A moment bootstrap for the Kondo lattice model on the two-leg ladder at n = 5/8

Spin-½ electrons move on an infinite one-dimensional lattice with sites A and B in each cell. Each site i also has a localized spin ½, labelled i′. Each cell's bonds, with the far end's cell offset in brackets, are of two types:
  α (legs): A–A(1), B–B(1), with t = 1
  β (rungs): A–B, with t = 2
Each site has three bonds.

  H = −Σ_bonds t T_ij + Σ_sites J_K S_i·S_i′,

with T_ij = Σ_σ (c†_iσ c_jσ + h.c.), n_i = n_i↑ + n_i↓ and S_i the spin at i. Here J_K = −4. There are n = 5/8 electrons per site, or 5/4 per cell, and e is the ground-state energy per site. Which families of operators raise the lower bound on e most?

Bounds on e are rounded outwards (lower ones down, upper ones up). Gaps and percentages come from the rounded bounds.

For any operators O_a, the matrix ⟨O_a† O_b⟩ is positive semidefinite. The expectation values (moments) of a ground state averaged over the symmetries of H obey this. So the least energy of all symmetric moments that do, and that have the given density, is a lower bound, which a sum of squares certifies. Sites are named by position, so B1 is site B of cell 1. The equation of motion
  [c↑(A1), H] = −[c↑(A0) + c↑(A2)] − 2 c↑(B1) − 2(S(A1′)·σ c(A1))↑
suggests which O to try, with σ the Pauli matrices.

Positive density matrices on single bonds, kept throughout, give e ≥ −2.9369. At that optimum the amplitudes g = ⟨c†_i↑ c_j↑⟩ around the unprimed orbital of a site have Σg² = 3 × 0.307² ≈ 0.283, above Pauli's limit ⟨n↑⟩(1 − ⟨n↑⟩) = 0.313 × 0.687 ≈ 0.215. Operators are taken from windows: those of radius 0 to 3, counted in bonds, around the site A0 hold 1, 4, 8 and 12 sites. Taking as O every c_i and c†_i in the largest window gives −2.3850. That optimum has Σg² = 2 × 0.1775² + 0.2749² ≈ 0.139. The orbital is empty, spin up, spin down or doubly occupied with probabilities 0.3992, 0.2883, 0.2883 and 0.0242, for which Cauchy–Schwarz allows 0.2883(√0.3992 + √0.0242)² ≈ 0.179. Adding b_iσ = (2n_i,−σ − 1)c_iσ and S_i′ c_i gives −2.1981. With windows of radius 0, 1, 2 and 3 this bound is −2.9369, −2.4780, −2.2116 and −2.1981.

Upper bounds come from trial states. Uncorrelated sites, filled at random so as to minimize just the on-site terms, have energy −0.625. A Fermi sea among frozen local spins in a tripled cell (a net spin of 0.08 per site, densities that differ by up to 0.12 on equivalent sites) gives e ≤ −1.9900. Matrix-product states of bond dimension 16, 40 and 100 give e ≤ −2.0518, −2.0795 and −2.0891. A gap is the distance from a lower bound to −2.0891, relative to the energy −0.625 + 2.0891 = 1.4641 gained over the uncorrelated sites.

Each round now tries every remaining family and keeps the best. One-site operators fill the window of radius 2, and the others that of radius 1, which has 3 bonds. Here a pair i, j is a bond; l is two bonds from i; ñ_i = n_i − 1. Adjoints and all spin components are included, and an index may be primed. A ground state also has ⟨[H, O]⟩ = 0, which is tried for number-conserving O of low degree whose equation needs no new moments. Each entry is the rise of the rounded lower bound, in percent of the distance 0.1090 from −2.1981 to the upper bound, and 0 stands for anything under 0.05.
family | new moments at first | round 1 | round 2 | round 3 | round 4 | round 5 | round 6
{n_i, n_i², S_i S_i′, S_i, c†_i c_j} | 108 | 0 | 0 | 0 | 0 | 0.7 | 0.5
{c_i c_i, c_i c_j} | 16 | 0 | 0 | 0 | 0 | 0 | 0
ñ_i c_j | 62 | 0.2 | 1.1 | 1.3 | 0.3 | 0.2 | 0.4
S_i c_j | 178 | 23.1 | kept | kept | kept | kept | kept
c†_i c_j c_j | 61 | 0.3 | 1.2 | 0.6 | 0.6 | 0.8 | kept
S_i b_j | 178 | 0.6 | 1.2 | 1.8 | kept | kept | kept
ñ_i b_j | 62 | 0.2 | 0.2 | 0.3 | 0.4 | 0.2 | 0.2
c†_i c_l | 12 | 0 | 0 | 0 | 0 | 0 | 0
ñ_i c_l | 75 | 0 | 0 | 0.2 | 0.1 | 0.2 | 0.2
S_i c_l | 200 | 17.9 | 10.9 | kept | kept | kept | kept
⟨[H, O]⟩ = 0 | 0 | no equations | 1.3 | 1.4 | 0.8 | kept | kept
Once S_i c_j is in, the gain from ⟨[H, O]⟩ = 0 grows from 0% to 1.3%. Once S_i c_j is in, the gain from ñ_i c_j grows from 0.2% to 1.1%.

In the ladder each row adds to those above it. The last columns are some uncertified means at one optimum. Sums and limits use their unrounded values.
added | moments | largest matrix | seconds for this solve alone | lower bound | gap | S_i·S_i′ | T_ij on α | T_ij on β | Σg² | its Cauchy–Schwarz limit
bonds only | 69 | 10 | <0.1 | −2.9369 | 58% | 0.119 | 1.230 | 1.230 | 0.283 | 0.205
c_i | 79 | 12 | <0.1 | −2.3850 | 20% | 0.144 | 0.710 | 1.100 | 0.139 | 0.179
{b_i, S_i′ c_i} | 139 | 36 | 0.1 | −2.1981 | 7.4% | 0.119 | 0.547 | 1.174 | 0.124 | 0.207
S_i c_j | 317 | 48 | 0.2 | −2.1729 | 5.7% | 0.113 | 0.559 | 1.162 | 0.124 | 0.210
S_i c_l | 526 | 60 | 0.5 | −2.1610 | 4.9% | 0.111 | 0.555 | 1.164 | 0.123 | 0.211
S_i b_j | 776 | 72 | 1 | −2.1590 | 4.8% | 0.110 | 0.559 | 1.162 | 0.123 | 0.211
⟨[H, O]⟩ = 0 | 776 | 72 | 1 | −2.1581 | 4.7% | 0.106 | 0.563 | 1.172 | 0.125 | 0.211
c†_i c_j c_j | 862 | 78 | 1 | −2.1572 | 4.7% | 0.107 | 0.561 | 1.170 | 0.125 | 0.211
{n_i, n_i², S_i S_i′, S_i, c†_i c_j} | 933 | 78 | 1 | −2.1567 | 4.6% | 0.107 | 0.561 | 1.170 | 0.125 | 0.211
all the others at once | 1191 | 96 | 2 | −2.1561 | 4.6% | 0.107 | 0.561 | 1.168 | 0.125 | 0.211

From the bound −2.1567 after round 6, leaving out c_i costs 0.2952; {b_i, S_i′ c_i} costs 0.1455; S_i c_j costs 0.0192; S_i c_l costs 0.0130; ⟨[H, O]⟩ = 0 costs 0.0017; S_i b_j costs 0.0014; c†_i c_j c_j costs 0.0006; {n_i, n_i², S_i S_i′, S_i, c†_i c_j} costs 0.0005.

The gap 0.0670 of the best bound splits among the terms of H by the difference of their uncertified means:
term | coefficient per site | mean in the bound | in the best trial state | part of the gap
S_i·S_i′ | −4 | 0.1068 | 0.0983 | 0.034
T_ij on α bonds | −1 | 0.5607 | 0.5287 | 0.032
T_ij on β bonds | −1 | 1.1683 | 1.1673 | 0.001

Result: −2.1561 ≤ e ≤ −2.0891, a gap of 4.6%. The best mean-field energy found, −1.9900, is too high by 0.0991 to 0.1661.